Random springs in a harmonic simple orthorhombic lattice: the zero-point energy

Atoms of mass 1 on the infinite simple orthorhombic lattice have one displacement x each. A site has 2 a-axis bonds, 2 b-axis bonds and 2 c-axis bonds. A bond costs ½K(x_i − x_j)², with K = 2 (a-axis), 4 (b-axis) and 1 (c-axis). Independently, with probability 1/2, each b-axis bond has its stiffness multiplied by 1/9.
Bound the quantum ground-state energy per atom, e, with ħ = 1.

Bounds and ranges, including those in percent, are rounded outwards (lower ends down, upper ends up). Gaps and other percentages come from the printed bounds.

Let ξ = 1 or 1/9 be the factor on a b-axis bond's stiffness, so that ξ_k = ⟨ξᵏ⟩ = 5/9, 41/81, 365/729, 3281/6561. With D the force-constant matrix in mass-weighted coordinates, e = ½ tr √D per atom. This is 1.80935 to 1.80944 if every ξ = 1, and 1.26811 to 1.26818 if every ξ = 1/9. It is jointly concave in the ξ's and, as a trace norm, jointly convex in their square roots. By Jensen's inequality, the uniform crystal with ξ = 5/9 gives e ≤ 1.5711, and that with ξ = 4/9 = ⟨√ξ⟩² gives e ≥ 1.5035. Raising one ξ lowers D^(−1/2), and with it the slope of e in any other, so e is also concave in the probability. Two pure domains thus give e ≥ 1/2 × 1.80935 + 1/2 × 1.26811 ≥ 1.5387.

At most μ₀ = 1 mode per atom can have ω > 0. The moments μ_k = tr Dᵏ per atom are sums over closed walks on the springs. Staying on one has the weight K(1/m_i + 1/m_j), and stepping to another at the same atom ±K/m. Using one b-axis bond j times brings a factor ξ_j:
μ₁ = 6 + 8ξ₁ = 94/9
μ₂ = 46 + 96ξ₁ + 64ξ₂ + 32ξ₁² = 11470/81
μ₃ = 396 + 1104ξ₁ + 1152ξ₂ + 576ξ₁² + 512ξ₃ + 768ξ₁ξ₂ = 1634812/729
μ₄ = 3654 + 12672ξ₁ + 16384ξ₂ + 10112ξ₁² + 12288ξ₃ + 18432ξ₁ξ₂ + 4096ξ₄ + 8192ξ₁ξ₃ + 4608ξ₂² + 1024ξ₁²ξ₂ = 85536514/2187

Now 2e sums ω over the modes, and μ_k sums ω²ᵏ. By Hölder's inequality, e ≤ ½√(μ₀μ₁) ≤ 1.6159 and e ≥ ½√(μ₁³/μ₂) ≥ 1.4182. Polynomials that are nonnegative for ω ≥ 0 and have no odd power beyond ω, summed over the modes, do better:
(ω − 3)²(ω − 4)²(ω² + 14ω + 61) = ω⁶ − 62ω⁴ + 2245ω² − 8232ω + 8784 ≥ 0, so 16464e ≤ 8784μ₀ + 2245μ₁ − 62μ₂ + μ₃, or e ≤ 1.5607.
ω(ω − 3)²(ω − 4)²(61ω³ + 854ω² + 4309ω + 8232) = 61ω⁸ − 3194ω⁶ + 64621ω⁴ − 762480ω² + 1185408ω ≥ 0, so 2370816e ≥ 762480μ₁ − 64621μ₂ + 3194μ₃ − 61μ₄, or e ≥ 1.5142.

Such polynomials with n double roots need the moments up to μ_2n, and the best roots are Gauss nodes. The moments are exact, from an expansion in the fluctuations of ξ with the listed number of terms.
n | μ_2n/μ_(2n−1) | terms | e ≥ | e ≤ | gap/upper bound | seconds from n − 1 to n
2 | 17.4 | 76 | 1.521 | 1.558 | 2.4% | 0.004
3 | 19.4 | 448 | 1.5401 | 1.5514 | 0.73% | 0.006
4 | 20.5 | 2484 | 1.5452 | 1.5499 | 0.30% | 0.02
5 | 21.2 | 13372 | 1.54715 | 1.54941 | 0.15% | 0.09
6 | 21.7 | 70904 | 1.54797 | 1.54920 | 0.079% | 0.6
8 | 22.4 | 1941894 | 1.54860 | 1.54906 | 0.030% | 20
In all, 1.54860 ≤ e ≤ 1.54906.

The random mixture lies 0.63% to 0.68% above two pure domains. At other probabilities, with n = 7:
probability | μ₁ | μ₂ | e ≥ | e ≤ | excess over domains
0.1 | 598/45 | 217.71 | 1.75838 | 1.75900 | 0.17% to 0.22%
0.25 | 110/9 | 1694/9 | 1.68110 | 1.68176 | 0.41% to 0.47%
0.75 | 26/3 | 2650/27 | 1.41062 | 1.41140 | 0.50% to 0.57%
0.9 | 7.6 | 16558/225 | 1.32542 | 1.32623 | 0.23% to 0.31%